Weighted clusters for the SU(4) Heisenberg model on a 1/2-depleted face-centred cubic lattice, J = (1, 1, 1)

SU(4) spins, each with four colours, sit on an infinite face-centred cubic lattice with 1/2 of its sites removed. Its 3D cell has three sites (A1, A2, B), and B(−1,0,0) is B shifted by (−1,0,0) cells. Each cell's seven bonds form three symmetry classes:
class 1, J₁ = 1: A1–B, A1–B(−1,0,0), A2–B, A2–B(−1,0,0) (making one-dimensional strands)
class 2, J₂ = 1: A1–A2 (making dimers)
class 3, J₃ = 1: A1–A2(0,−1,0), A1–A2(0,−1,−1) (making chains)
H = Σ J Pᵢⱼ counts each bond once. Pᵢⱼ swaps two sites' colours. Bound the ground-state energy per site, e.

Bounds are rounded outwards (lower ones down, upper ones up). Unless stated otherwise, gaps and percentages come from the printed numbers.

Let p₁, p₂, p₃ be the means of ⟨P⟩ over each class. Then e = (4/3)p₁ + (1/3)p₂ + (2/3)p₃. The contents of Young diagrams with at most four rows show 4p₁ ≥ −3 on a four-arm star (B, A1, A2, A1(1,0,0), A2(1,0,0)) and 2p₁ + p₂ + 2p₃ ≥ −3 on a five-arm star (A1, A2, B, A2(0,−1,0), B(−1,0,0), A2(0,−1,−1)). Multiplying by 1/6 and 1/3 and summing gives e ≥ −1.5000.

Any state bounds e from above. These repeat a unit along the given cell vectors, perhaps with commuting or disjoint gates on top, so that interval arithmetic can evaluate them on the infinite lattice.
optimized unit | repeated by | e ≤
three unentangled spins | (1,0,0) (0,1,0) (0,0,1) | 10⁻⁶
one 8-site and one 4-site cluster | (1,1,0) (1,−1,−1) (0,0,2) | −0.8917
one 8-site and one 7-site cluster joined by six 2-site gates | (1,1,−1) (1,−1,0) (0,1,2) | −0.9087

For Anderson's cluster bound, spread one cell's total couplings, 4 for p₁, 1 for p₂ and 2 for p₃, over the matching terms in a cluster, to make an operator W. Averaged over its symmetry copies, ⟨W⟩ = 3e in the ground state, so e ≥ λ/3 for its lowest eigenvalue λ. The weights can be tuned, and other terms added with weights that cancel over equivalent places, since neither changes that average. These are four of 28 clusters tried with tuned weights, each the best trade-off of bound and simplicity in its size range, except III, picked as a weaker contrast:
I, A1 with its five neighbours: A1, A2, B, B(−1,0,0), A2(0,−1,0), A2(0,−1,−1)
II, A1 with its five neighbours and two further sites: A1, A2, B, B(−1,0,0), A2(0,−1,0), A2(0,−1,−1), A1(1,0,0), A1(−1,0,0)
III, a hexagon with two of its 14 neighbours: A1, A2, A1(0,1,0), A2(0,0,−1), A1(0,0,−1), A2(0,−1,−1), B(−1,0,0), B(0,0,−1)
IV, A1 with its five neighbours and four further sites: A1, A2, B, B(−1,0,0), A2(0,−1,0), A2(0,−1,−1), A1(1,0,0), A1(−1,0,0), A2(1,0,0), A2(−1,0,0)

The table has certified lower bounds on e, with the number of free weights in brackets. The gap is from a row's best bound to the best trial state's energy, relative to 1.4920, that state's depth below the infinite-temperature energy 7/12.
cluster | sites | bonds by class | equal weights | tuned weights | added pair terms | added three-site terms | gap | seconds
I | 6 | 4+1+2 | −1.6667 | −1.6287 (1) | none free | −1.6287 (2) | 48% | 0.2
II | 8 | 6+1+2 | −1.5314 | −1.3994 (2) | none free | −1.3982 (3) | 33% | 0.5
III | 8 | 4+2+4 | −2.0601 | none free | none free | none free | 77% | <0.1
IV | 10 | 8+3+2 | −1.7012 | −1.3666 (4) | −1.3647 (8) | not run | 31% | 3
On IV, tuned weights close 42% of the gap from −1.7012 and added pair terms 0.24%. The 6 sites of I beat the 8 of III by 0.4314.

Number the sites of IV from 1 to 10. Each row's terms share its weight evenly.
for | terms | equal weight | mean in a ground state of that W | tuned weight
p₁ | 1–3, 1–4 | 1 | −0.090 | 2.951
p₁ | 2–3, 2–4 | 1 | −0.620 | 0.18
p₁ | 3–7, 4–8 | 1 | −0.929 | 0.434
p₁ | 3–9, 4–10 | 1 | −0.929 | 0.435
p₂ | 1–2 | 1/3 | 0.201 | 1.037
p₂ | 7–9, 8–10 | 2/3 | −1.000 | −0.037
p₃ | 1–5, 1–6 | 2 | −0.967 | 2
Equal weights let p₁ be −0.929 on 3–9 but −0.090 on the equivalent 1–3. Tuning gives these two terms the weights 0.22 and 1.5, and both means become −0.580 in a mixture of the tuned W's lowest states. For the Young diagrams [5,2,2,1], [3,3,2,2], [3,3,3,1], [4,2,2,2], [5,3,1,1], W's lowest levels are −4.0997, −4.0996, −4.0953, −4.0945, −4.0849, and no other sector goes below the least of them. With these rounded weights, interval Cholesky factorization proves W ≥ −4.0997, so e ≥ −1.3666.

That optimum still tells apart operators that the lattice makes equivalent. Added terms equalize the sets (a) and (b) in turn, each the best of up to four tried, using two of the four further free weights.
set | added terms | mean just before its turn | weight
(a) | P on 1–7, 1–8 | 0.280 | 0.055
(a) | P on 2–9, 2–10 | 0.185 | −0.055
(b) | P on 1–9, 1–10 | 0.288 | 0.055
(b) | P on 2–7, 2–8 | 0.182 | −0.055
The seven earlier weights are now 2.938, 0.2, 0.431, 0.431, 1.004, −0.004, 2. With this rounding, W ≥ −4.0944, so e ≥ −1.3648, a gain of 0.0018. With unrounded weights, the two steps bring 63% and 37% of the gain. The table's −1.3647 comes from a separate certificate, with all eight free weights tuned to seven decimals.

The best lower bound is the table's entry for IV with added pair terms, whose certificate isn't printed. So −1.3647 ≤ e ≤ −0.9087, which is 0.9087 to 1.3647 below the unentangled state's 0.
uncertified mean | optimum of cluster IV | best trial state | difference × coefficient in e
p₁ | −0.5742 | −0.5308 | 0.0579
p₂ | −0.9019 | −0.9574 | −0.0185
p₃ | −0.4475 | 0.1772 | 0.4165
The last column adds up to 0.4559, which differs from cluster IV's gap of 0.4560 owing to rounding.

Retuning cluster II, without added terms, at other values of J₂ gives these bounds, beside its uncertified means:
J₂ | e ≥ | p₁ | p₂ | p₃
0.25 | −1.3346 | −0.60 | 0.02 | −0.80
0.5 | −1.3409 | −0.63 | −0.17 | −0.72
0.75 | −1.3630 | −0.65 | −0.36 | −0.62
1.25 | −1.4790 | −0.65 | −1.00 | −0.29
1.5 | −1.5621 | −0.65 | −1.00 | −0.29
2 | −1.7285 | −0.65 | −1.00 | −0.29